N-representability conditions beyond T1 and T2: one Ge≡N bond of the singlet [NH]=[Ge] with its N–Ge bond stretched to 1.85 Å

The singlet GeHN (SMILES [NH]=[Ge]), with its N–Ge bond stretched from 1.63 to 1.85 Å. It lies along z. We keep 6 electrons in 6 atom-centred combinations of RHF/def2-SVP orbitals, and freeze the other 34. They are 1 = sp(N→Ge), 2 = sp(Ge→N), 3 = px(N), 4 = px(Ge), 5 = py(N), 6 = py(Ge).

H = Σ h_pq E_pq + ½ Σ (pq|rs)(E_pq E_rs − δ_qr E_ps), where E_pq = a_p†a_q + b_p†b_q, and a and b annihilate up and down electrons. Our bounds are for this finite model, defined by these rounded integrals, with h_pq = h_qp, (pq|rs) = (qp|rs) = (rs|pq) and all others zero. All energies are in millihartree.
h11 = −3487, h22 = −1909, h33 = −2919, h44 = −1587, h55 = −2919, h66 = −1587, h12 = −400, h34 = −56, h56 = −56
(11|11) = 877, (11|22) = 385, (11|33) = 667, (11|44) = 283, (11|55) = 667, (11|66) = 283, (22|22) = 395, (22|33) = 322, (22|44) = 336, (22|55) = 322, (22|66) = 336, (33|33) = 665, (33|44) = 251, (33|55) = 599, (33|66) = 244, (44|44) = 361, (44|55) = 244, (44|66) = 320, (55|55) = 665, (55|66) = 251, (66|66) = 361
(12|12) = 12, (13|13) = 102, (14|14) = 1, (15|15) = 102, (16|16) = 1, (23|23) = 10, (24|24) = 33, (25|25) = 10, (26|26) = 33, (34|34) = 5, (35|35) = 33, (36|36) = 1, (45|45) = 1, (46|46) = 21, (56|56) = 5
(11|12) = 12, (11|34) = −7, (11|56) = −7, (22|12) = 14, (22|34) = 3, (22|56) = 3, (33|12) = 15, (33|34) = −10, (33|56) = −8, (44|12) = 1, (44|34) = −2, (44|56) = −2, (55|12) = 15, (55|34) = −8, (55|56) = −10, (66|12) = 1, (66|34) = −2, (66|56) = −2
(12|34) = 4, (12|56) = 4, (13|14) = −2, (13|23) = 17, (13|24) = 16, (14|23) = 1, (14|24) = −2, (15|16) = −2, (15|25) = 17, (15|26) = 16, (16|25) = 1, (16|26) = −2, (23|24) = 10, (25|26) = 10, (34|56) = 3, (35|36) = −1, (35|45) = −1, (35|46) = 3, (36|45) = 1

We want a narrow window on the energy E of the lowest singlet. What should we reach for if even the three-index conditions T1 and T2 aren't enough? The variational 2-RDM (two-electron reduced density matrix) lower bound, or bootstrap, is a semidefinite program. Its unknowns are the one- and two-body moments (expectation values), and it minimizes ⟨H⟩ under conditions that the true state meets. The moments that it finds, the minimizer, need not be those of any state. They can be taken real, and averaged over spin rotations and the changes of orbitals' signs that leave H unchanged. We start with the sum rules ⟨N⟩ = 6, ⟨E_pq N⟩ = 6⟨E_pq⟩ and ⟨S²⟩ = 0, and with ⟨O†O⟩ ≥ 0 for every O that removes two electrons (the P condition), adds two (Q) or moves one (G). Once we have added the three-index conditions, we set a target for the gap. At each step we try several further conditions, and keep the cheapest that meets the target, or else the cheapest that gains at least half as much as the best.

For orbital 1, say, α1 = a1†a1, β1 = b1†b1, α1′ = 1 − α1, n1 = E11, q1 = n1 − 1, S1 is its spin, and s1 projects on single occupation. A configuration lists the number of electrons in each orbital. The upper bound comes from a trial state, here the lowest singlet eigenvector, at −10306.230. Its main configurations, with their weights rounded down, are 201120 15.3%, 202011 15.3%, 111120 13.7%, 112011 13.7%, 201111 13.6%, 111111 6.7%. Numbers are computed in floating point unless they are called proved. Proved bounds are rounded outwards. Unproved energies and gains can be off by 1 in their last digit, as we round them so that they add up. Working uses the printed numbers, an expectation value given without working uses the unrounded moments, and a 0 may be a small number rounded.

P, Q and G give −10311.704, which leaves a gap of 5.474. We show a few of the moments, rounded, in units of 10⁻⁴. We mostly pick ones that differ a lot from the trial state's, or that a test below depends on.
moment | meaning | trial state | minimizer
s2 | sp(Ge→N) singly occupied | 4228 | 4290
S3·S5 | spin correlation of px(N) and py(N) | 222 | 317
S3·S6 | spin correlation of px(N) and py(Ge) | −260 | −396
S4·S5 | spin correlation of px(Ge) and py(N) | −260 | −396
E21² | a pair from sp(N→Ge) to sp(Ge→N) | 3105 | 2952
E41E32 | electrons from sp(N→Ge) to px(Ge) and from sp(Ge→N) to px(N) | 145 | 179
E43E65 | electrons from px(N) to px(Ge) and from py(N) to py(Ge) | 4407 | 4011
Against the trial state, the minimizer changes the terms of H that move no electrons by −12.26. Among the others, it saves most on moving two electrons from px(N) and py(N) to px(Ge) and py(Ge) (−0.21), then a pair from sp(N→Ge) to sp(Ge→N) (−0.18), then a pair from sp(N→Ge) to px(N) (−0.17).

Erdahl's T1 condition is ⟨O†O + OO†⟩ ≥ 0 for any sum O of products of three annihilators. The three-body terms cancel. T2 is like T1, but for products of a creator followed by two annihilators. The negative eigenvalues of the whole T1 matrix, over spin orbitals, add up to −431 in those units, with most weight on products of the orbitals 124 (7%), 126 (7%), 123 (7%) and 125 (7%). Those of T2 add up to −2291, led by 4†34 (3%), 6†56 (3%), 4†12 (2%) and 6†12 (2%).

To find the numbered tests, we scan thousands of simple inequalities at the minimizer, and pick a few that it breaks, favouring short ones with a large estimated gain.

(1) This tests the amplitude for moving two electrons from sp(N→Ge) and sp(Ge→N) to px(N) and px(Ge) with the T1 operators u = a1a2b2, v = b2a3a4 and w = b2a5a6, writing (u,v) for ⟨u†v + vu†⟩.
(u,u) = ⟨α1α2β2 + α1′α2′β2′⟩ = ⟨1 − α1 − α2 − β2 + α1α2 + α1β2 + α2β2⟩ = 0
(v,v) = ⟨β2α3α4 + β2′α3′α4′⟩ = ⟨1 − β2 − α3 − α4 + β2α3 + β2α4 + α3α4⟩ = 35
(w,w) = ⟨β2α5α6 + β2′α5′α6′⟩ = ⟨1 − β2 − α5 − α6 + β2α5 + β2α6 + α5α6⟩ = 35
(u,v) = ⟨a3†a4†a2a1⟩ = −10
(u,w) = ⟨a5†a6†a2a1⟩ = −10
(v,w) = ⟨a5†a6†a4a3⟩ = −8
For O = 3u + v + w, (O,O) = 9(0) + 35 + 35 + 6(−10) + 6(−10) + 2(−8) = −66, which is impossible. The trial state gives 34.

T2′ extends T2 by letting each of its two squares add its own single annihilators, on any of the same orbitals, to O.
Adding all of T1, which costs 2695, leaves 4.249. Adding all of T2′ as well, which costs 30201, leaves 0.900.

Step 1. Together they give −10307.130, which leaves a gap of 0.900. We set a target of 0.04.
moment | meaning | trial state | minimizer
q3q5 | excess electrons in px(N) times excess electrons in py(N) | 634 | 552
q3q6 | excess electrons in px(N) times excess electrons in py(Ge) | −646 | −563
q4q5 | excess electrons in px(Ge) times excess electrons in py(N) | −646 | −563
E21² | a pair from sp(N→Ge) to sp(Ge→N) | 3105 | 3088
E53² | a pair from px(N) to py(N) | −89 | −97
Against the trial state, the minimizer changes the terms of H that move no electrons by −2.67. Among the others, it saves most on moving a pair from px(N) to py(N) (−0.03), then a pair from sp(N→Ge) to sp(Ge→N) (−0.02), then a pair from sp(N→Ge) to px(N) (−0.02).

We can ask that a few orbitals have a positive reduced density matrix, with only the electron numbers and spins that the other orbitals can complete. Its higher moments are new unknowns, shared with any other condition on those orbitals. Three-positivity is ⟨O†O⟩ ≥ 0 for every O with terms of degree one and three, with the three-body moments as new unknowns.
A condition's cost is its number of Lagrange multipliers: one for an equation or inequality, and r(r + 1)/2 for each spin block with r rows, which makes 2034 for P, Q and G. Its least eigenvalue is that of its matrix at the current minimizer, in the moments' units, with a row for each distinct product of operators. Its gain is the rise in the bound when we add it and solve again. A density matrix has a row for each allowed state. Higher moments are chosen to make the least eigenvalue as large as possible, even where kept conditions share them.
To search for good orbitals for a type and size of condition, we find its least eigenvalue on up to 20 sets, and try those where it is lowest.
condition | cost | least eigenvalue | gain
density matrix of {3,4,6} | 105 | 0.06 | 0.000
density matrix of {1,3,4,5} | 860 | −0.33 | 0.264
density matrix of {1,3,5,6} | 860 | −0.33 | 0.264
density matrix of {2,3,4,6} | 860 | −0.33 | 0.248
density matrices of all triples | 2100 | 0.04 | 0.000
three-positivity on {2,3,4,6} | 5732 | −4.4 | 0.106
three-positivity on {1,3,4,5,6} | 21330 | −9.0 | 0.475
three-positivity on {2,3,4,5,6} | 21330 | −9.8 | 0.474
We keep the density matrix of {1,3,4,5}, and the gap falls to 0.636.

Step 2.
moment | meaning | trial state | minimizer
q5 | excess electrons in py(N) | 4173 | 4103
q6 | excess electrons in py(Ge) | −4178 | −4109
S5·S6 | spin correlation of py(N) and py(Ge) | −3855 | −3895
E51² | a pair from sp(N→Ge) to py(N) | −89 | −93
E21E43 | electrons from sp(N→Ge) to sp(Ge→N) and from px(N) to px(Ge) | 5850 | 5797

The Brillouin conditions are ⟨[H, E_pq]⟩ = 0, which holds in any eigenstate.
condition | cost | least eigenvalue | gain
Brillouin conditions | 15 | – | 0.001
density matrix of {1,2,5} | 105 | 0.10 | 0.037
density matrix of {1,3,5,6} | 860 | −0.22 | 0.283
density matrix of {1,4,5,6} | 860 | −0.19 | 0.261
density matrix of {2,4,5,6} | 860 | −0.22 | 0.119
three-positivity on {2,4,5,6} | 5732 | −2.8 | 0.037
three-positivity on {1,3,4,5,6} | 21330 | −5.4 | 0.310
three-positivity on {2,3,4,5,6} | 21330 | −5.7 | 0.221
We keep the density matrix of {1,3,5,6}, and the gap falls to 0.353.

Step 3.
moment | meaning | trial state | minimizer
S3·S6 | spin correlation of px(N) and py(Ge) | −260 | −268
S4·S5 | spin correlation of px(Ge) and py(N) | −260 | −268
S4·S6 | spin correlation of px(Ge) and py(Ge) | 222 | 229
E31² | a pair from sp(N→Ge) to px(N) | −89 | −92
E51² | a pair from sp(N→Ge) to py(N) | −89 | −92

condition | cost | least eigenvalue | gain
density matrix of {1,2,5} | 105 | 0.12 | 0.000
density matrix of {1,2,3,4} | 860 | −0.03 | 0.065
density matrix of {1,2,5,6} | 860 | −0.03 | 0.065
density matrix of {3,4,5,6} | 860 | −0.05 | 0.063
three-positivity on {1,2,4,6} | 5732 | −0.23 | 0.004
three-positivity on {1,3,4,5,6} | 21330 | −2.5 | 0.065
three-positivity on {2,3,4,5,6} | 21330 | −2.6 | 0.045
The last addition has cut the gain of the density matrix of {1,2,5} from 0.037 to 0.000. We keep the density matrix of {1,2,3,4}, and the gap falls to 0.288.

Step 4.
moment | meaning | trial state | minimizer
S3·S6 | spin correlation of px(N) and py(Ge) | −260 | −266
S4·S5 | spin correlation of px(Ge) and py(N) | −260 | −266
S4·S6 | spin correlation of px(Ge) and py(Ge) | 222 | 228
E51² | a pair from sp(N→Ge) to py(N) | −89 | −93
E43E65 | electrons from px(N) to px(Ge) and from py(N) to py(Ge) | 4407 | 4345
Against the trial state, the minimizer changes the terms of H that move no electrons by −0.801. Among the others, it saves most on moving a pair from sp(N→Ge) to py(N) (−0.034), then two electrons from px(N) and py(N) to px(Ge) and py(Ge) (−0.029), then two electrons from px(Ge) and py(N) to px(N) and py(Ge) (−0.021).

condition | cost | least eigenvalue | gain
density matrix of {1,2,5} | 105 | 0.11 | 0.000
density matrix of {1,2,4,6} | 860 | −0.02 | 0.120
density matrix of {1,2,5,6} | 860 | −0.03 | 0.053
density matrix of {3,4,5,6} | 860 | −0.05 | 0.064
three-positivity on {1,2,4,6} | 5732 | −0.33 | 0.042
three-positivity on {1,3,4,5,6} | 21330 | −2.7 | 0.066
three-positivity on {2,3,4,5,6} | 21330 | −2.7 | 0.053
The last addition has raised the gain of three-positivity on {1,2,4,6} from 0.004 to 0.042. We keep the density matrix of {1,2,4,6}, and the gap falls to 0.168.

We stop here, at our limit of four steps.

These four additions cost 3440, and fall short of the target. Leaving out each addition in turn would lose 0.325, 0.319, 0.132 and 0.120. With our additions but without T2′, the gap would be 0.267.

For the conditions that we kept, the Lagrange multipliers write H as a constant plus terms with nonnegative expectation values (a sum-of-squares certificate, too long to print). Rounding them and the trial state, checking in exact arithmetic and rounding the result outwards proves −10306.399 ≤ E ≤ −10306.230.
Evaluating the certificate in the trial state shows where the remaining gap is, rounded so as to add up: 0.015 in P, 0.013 in Q, 0.007 in all of T1, 0.076 in all of T2′, 0.015 in the density matrix of {1,3,4,5}, 0.012 in the density matrix of {1,3,5,6}, 0.014 in the density matrix of {1,2,3,4} and 0.016 in the density matrix of {1,2,4,6}. The other condition has under 0.001.